Where Temple's bound loses for ¹A′, ³A′ and ³A″ in LiH₂³⁺ (triangle with sides R and 3R/2 at 120°, R = 1.25 bohr)

Two electrons move in the continuum around fixed nuclei: Li is a distance R from H(1) and H(2) is 3R/2 from it, at an angle of 120°, where R = 1.25. In atomic units Ĥ = h₁ + h₂ + 1/r₁₂, with h = −∇²/2 − 3/r_Li − 1/r_H(1) − 1/r_H(2). Energies omit the nuclear repulsion, 3/1.25 + 1/1.875 + 3/2.724 ≈ 4.035. The point group is Cs, with Li at (0.76, 0, 0), H(1) at (−0.37, −0.53, 0) and H(2) at (−1.91, 0.53, 0). In each of the sectors ¹A′ (totally symmetric), ³A′ and ³A″ (transforming like z), the levels are E₀ ≤ E₁ ≤ …, with each multiplet counted once. How is a trial function's residual spread over kinetic energy, and what does weighting it gain?

Bounds are rounded outwards (lower ones and ρ down, upper ones up), and gaps and percentages come from the printed numbers. Gaps, w and w·m are rounded up, and shares of ‖r‖² down.

Certified lower bounds on the levels of h include −5.686 (1a′), −2.806 (2a′), −2.171 (3a′), −2.095 (1a″), −1.872 (4a′), −1.316 (2a″) and −1.173 (3a″). Their sums bound the levels of Ĥ, as the repulsion is positive. Bazley's projection, 1/r₁₂ ≥ (Q r₁₂ Q)⁻¹ with Q spanned by the pairs of 24 orbitals, restores part of it:

sector | some low configurations without repulsion | Bazley's E₀ ≥ | Bazley's E₁ ≥
¹A′ | (1a′)² −11.372, 1a′ 2a′ −8.492, 1a′ 3a′ −7.857 | −9.804 | −7.727
³A′ | 1a′ 2a′ −8.492, 1a′ 3a′ −7.857, 1a′ 4a′ −7.558 | −7.828 | −7.251
³A″ | 1a′ 1a″ −7.781, 1a′ 2a″ −7.002, 1a′ 3a″ −6.859 | −7.110 | −6.706

For a normalized ψ of K symmetrized correlated Gaussians, λ = ⟨Ĥ⟩ is an upper bound and r = (Ĥ − λ)ψ is the residual. If λ < ρ ≤ E₁, then (Ĥ − E₀)(Ĥ − ρ) ≥ 0, which gives Temple's E₀ ≥ λ − ‖r‖²/(ρ − λ). Even with half its kinetic energy, h is certified to stay above −11. So with T the electrons' kinetic energy and any s > 0, Ĥ + c ≥ (T + s)/2 for c = 22 + s/2. Dividing the product by Ĥ + c discounts the residual's short wavelengths, and gives the weighted bound E₀ ≥ λ − μ(ρ + c)/(ρ − λ) for a certified μ ≥ 2⟨r|(T + s)⁻¹|r⟩. Both norms are rounded up far enough to cover the rounding of λ.

Both norms come from m(t) = ⟨r|exp(−tT)|r⟩, in which kinetic energies above about 1/t are damped: ‖r‖² = m(0), and μ must be at least 2∫exp(−st)m(t)dt over t > 0. That integrand is convex, so trapezoids overestimate it, and any μ ≥ Σ w·m will do. The weight w is exp(−st) times the lengths of the intervals beside t, with 2/s for the unbounded one. Each sector's first table has m for several bases, and that sum for the largest, all rounded up. Its second compares some smaller bases' gaps with their error, estimated by the height δ of their λ above the best one.

¹A′ has ρ = −7.727, s = 5 and c = 24.5:

t | m, K = 16 | m, K = 64 | m, K = 256 | w | w·m
0 | 7.32 | 0.991 | 0.304 | 2.00×10⁻⁷ | 6.08×10⁻⁸
2×10⁻⁷ | not computed | not computed | 0.0359 | 1.00×10⁻⁶ | 3.59×10⁻⁸
1×10⁻⁶ | not computed | not computed | 0.00499 | 4.80×10⁻⁶ | 2.40×10⁻⁸
5×10⁻⁶ | not computed | 0.114 | 0.00102 | 1.90×10⁻⁵ | 1.94×10⁻⁸
2×10⁻⁵ | not computed | 0.0523 | 0.000431 | 9.50×10⁻⁵ | 4.10×10⁻⁸
0.0001 | 1.29 | 0.0168 | 0.000173 | 0.000480 | 8.31×10⁻⁸
0.0005 | 0.375 | 0.00457 | 6.21×10⁻⁵ | 0.00190 | 1.18×10⁻⁷
0.002 | 0.142 | 0.00156 | 2.29×10⁻⁵ | 0.00941 | 2.16×10⁻⁷
0.01 | 0.0305 | 0.000369 | 5.57×10⁻⁶ | 0.0457 | 2.55×10⁻⁷
0.05 | 0.00537 | 6.87×10⁻⁵ | 7.40×10⁻⁷ | 0.148 | 1.10×10⁻⁷
0.2 | 0.00101 | 1.14×10⁻⁵ | 8.41×10⁻⁸ | 0.203 | 1.71×10⁻⁸

The sum is at most 9.81×10⁻⁷. With μ = 9.81×10⁻⁷ and λ = −9.66710902 the gap is 9.81×10⁻⁷·16.773/1.94010902 ≤ 0.00000849, against Temple's 0.304/1.94010902 ≤ 0.157. So E₀ ∈ [−9.66711751, −9.66710902].

K | λ | δ | ‖r‖² | μ | Temple gap/δ | weighted gap/δ
4 | −9.604 | 0.0631 | 23.0 | 0.122 | 194 | 17
8 | −9.652 | 0.0151 | 13.1 | 0.0304 | 451 | 18
16 | −9.6646 | 0.00251 | 7.32 | 0.00581 | 1505 | 20
32 | −9.66679 | 0.000319 | 3.10 | 0.000774 | 5010 | 21
64 | −9.667080 | 2.90×10⁻⁵ | 0.991 | 7.29×10⁻⁵ | 17614 | 22

³A′ has ρ = −7.251, s = 5 and c = 24.5:

t | m, K = 16 | m, K = 64 | m, K = 256 | w | w·m
0 | 7.33 | 1.78 | 0.340 | 1.00×10⁻⁶ | 3.40×10⁻⁷
1×10⁻⁶ | not computed | not computed | 0.0310 | 5.00×10⁻⁶ | 1.55×10⁻⁷
5×10⁻⁶ | not computed | not computed | 0.0101 | 1.90×10⁻⁵ | 1.92×10⁻⁷
2×10⁻⁵ | not computed | 0.256 | 0.00414 | 9.50×10⁻⁵ | 3.94×10⁻⁷
0.0001 | 2.54 | 0.0909 | 0.00149 | 0.000480 | 7.16×10⁻⁷
0.0005 | 0.983 | 0.0300 | 0.000538 | 0.00190 | 1.03×10⁻⁶
0.002 | 0.459 | 0.0115 | 0.000208 | 0.00941 | 1.96×10⁻⁶
0.01 | 0.137 | 0.00325 | 6.12×10⁻⁵ | 0.0457 | 2.80×10⁻⁶
0.05 | 0.0325 | 0.000715 | 1.21×10⁻⁵ | 0.148 | 1.80×10⁻⁶
0.2 | 0.00593 | 0.000117 | 1.68×10⁻⁶ | 0.203 | 3.42×10⁻⁷

The sum is at most 9.73×10⁻⁶. With μ = 9.73×10⁻⁶ and λ = −7.818725 the gap is 9.73×10⁻⁶·17.249/0.567725 ≤ 0.000296, against Temple's 0.340/0.567725 ≤ 0.599. So E₀ ∈ [−7.819021, −7.818725].

K | λ | δ | ‖r‖² | μ | Temple gap/δ | weighted gap/δ
2 | −7.538 | 0.281 | 25.0 | 0.378 | 310 | 81
4 | −7.701 | 0.118 | 17.6 | 0.139 | 331 | 45
8 | −7.770 | 0.0487 | 12.3 | 0.0749 | 487 | 51
16 | −7.806 | 0.0127 | 7.33 | 0.0204 | 1040 | 50

³A″ has ρ = −6.706, s = 5 and c = 24.5:

t | m, K = 16 | m, K = 64 | m, K = 256 | w | w·m
0 | 4.42 | 1.06 | 0.452 | 5.00×10⁻⁶ | 2.26×10⁻⁶
5×10⁻⁶ | not computed | not computed | 0.0116 | 2.00×10⁻⁵ | 2.32×10⁻⁷
2×10⁻⁵ | not computed | 0.0734 | 0.00457 | 9.50×10⁻⁵ | 4.35×10⁻⁷
0.0001 | 0.790 | 0.0310 | 0.00191 | 0.000480 | 9.17×10⁻⁷
0.0005 | 0.264 | 0.0123 | 0.000832 | 0.00190 | 1.59×10⁻⁶
0.002 | 0.118 | 0.00488 | 0.000360 | 0.00941 | 3.39×10⁻⁶
0.01 | 0.0420 | 0.00135 | 0.000115 | 0.0457 | 5.26×10⁻⁶
0.05 | 0.0107 | 0.000280 | 2.57×10⁻⁵ | 0.148 | 3.81×10⁻⁶
0.2 | 0.00187 | 5.08×10⁻⁵ | 4.06×10⁻⁶ | 0.203 | 8.25×10⁻⁷

The sum is at most 1.88×10⁻⁵. With μ = 1.88×10⁻⁵ and λ = −7.099310 the gap is 1.88×10⁻⁵·17.794/0.393310 ≤ 0.000851, against Temple's 0.452/0.393310 ≤ 1.15. So E₀ ∈ [−7.100161, −7.099310].

K | λ | δ | ‖r‖² | μ | Temple gap/δ | weighted gap/δ
2 | −6.906 | 0.193 | 22.5 | 0.316 | 583 | 146
4 | −7.041 | 0.0583 | 16.2 | 0.0937 | 829 | 85
8 | −7.080 | 0.0193 | 7.07 | 0.0215 | 979 | 53

At most 2.72 m(t) of ‖r‖² can lie at kinetic energies T < 1/t, so the rest lies higher. That share is shown for the largest basis, using a lower bound on its ‖r‖². The table also gives the factors by which the error and the two norms fall as K grows, and the enclosure's width relative to the ionization energy (the ion's ground energy, from a separate trial function, less this level's upper bound: −5.685 + 9.667 = 3.982 for ¹A′, −5.685 + 7.818 = 2.133 for ³A′, −5.685 + 7.099 = 1.414 for ³A″).

sector | share of ‖r‖² | K | δ falls by | μ by | ‖r‖² by | width | seconds for the largest basis
¹A′ | 1 − 2.72·0.00499/0.303 ≥ 95% at T > 1000000 | 16 → 64 | 87 | 80 | 7.4 | 0.00021% | 49
³A′ | 1 − 2.72·0.0310/0.339 ≥ 75% at T > 1000000 | 4 → 16 | 9.3 | 6.8 | 2.4 | 0.014% | 47
³A″ | 1 − 2.72·0.0116/0.450 ≥ 92% at T > 200000 | 2 → 8 | 10 | 15 | 3.2 | 0.060% | 69